Frustrating spins 1/2 on a 9-site fragment of the face-centred cubic lattice

All 9 sites have spin s = 1/2. H = Σ J Sᵢ·Sⱼ over 11 bonds:
J = 2 on 1–2, 2–5, 3–4, 4–6
J = 1 on 2–4, 5–6, 5–7, 7–9, 8–9
J = x on 6–7, 7–8
As x rises from 0, bound the first point x* at which the ground state's total spin changes.

Bounds are rounded outwards (lower ones down, upper ones up), and the intercepts and slopes of the states' lines are rounded up.

Write H = A + xB. For x ≤ 0, Lieb–Mattis applies to the sublattices {1,4,5,9} and {2,3,6,7,8}, of spins 4×1/2 = 2 and 5×1/2 = 5/2, so S = 1/2. Let E be the lowest energy with S = 1/2, and F that of the other 4 sectors. Certified diagonalization (<0.1 s) gives, at x = 0:
S | multiplets | energy ≥ | slope ⟨B⟩ ≤
1/2 | 42 | −5.735 | 0.403
3/2 | 48 | −5.019 | 0.337
5/2 | 27 | −3.468 | 0.410
7/2 | 8 | −0.706 | 0.471
The one sector left out has energy ≥ 3.249.

Split B into solvable pieces, with S(…) summing spins:
  S₇·S(6,8) ≥ −(1/2)×(1 + 1) = −1
So B ≥ −1. By Weyl, F ≥ −5.019 − x while E's state at x = 0 gives E ≤ −5.734 + 0.403x, so x* ≥ 0.715/1.403 ≥ 0.509.

E and F are concave, so they lie above their chords and below their states' lines ⟨A⟩ + x⟨B⟩. The spin holds while one of E's lines is under F's chords, and has changed once one of F's lines is under E's chords.
x = 2: E ≥ −6.265 with line −4.391 − 0.936x, and F ≥ −5.871 (S = 3/2) with line −4.028 − 0.92x.
  −5.734 + 0.403x minus F's chord is −0.715 at 0 and 0.943 at 2, so x* ≥ 2×0.715/1.658 ≥ 0.86.
x = 1: E ≥ −5.402 with line −5.025 − 0.376x, and F ≥ −5.025 (S = 3/2) with line −4.365 − 0.658x.
  [0, 1] is safe: at worst, where two of E's lines meet at 0.709/0.779, −5.367 < −5.025.
  [1, 2] is safe: at worst, where two of E's lines meet at 0.634/0.56, −5.450 < −5.137.

So S = 1/2 for every x up to 2, and x* is larger, if it exists. Classical spins start to cant near 0.500. Further diagonalization finds a ground state with S = 1/2 at x = 3, 5 and 10.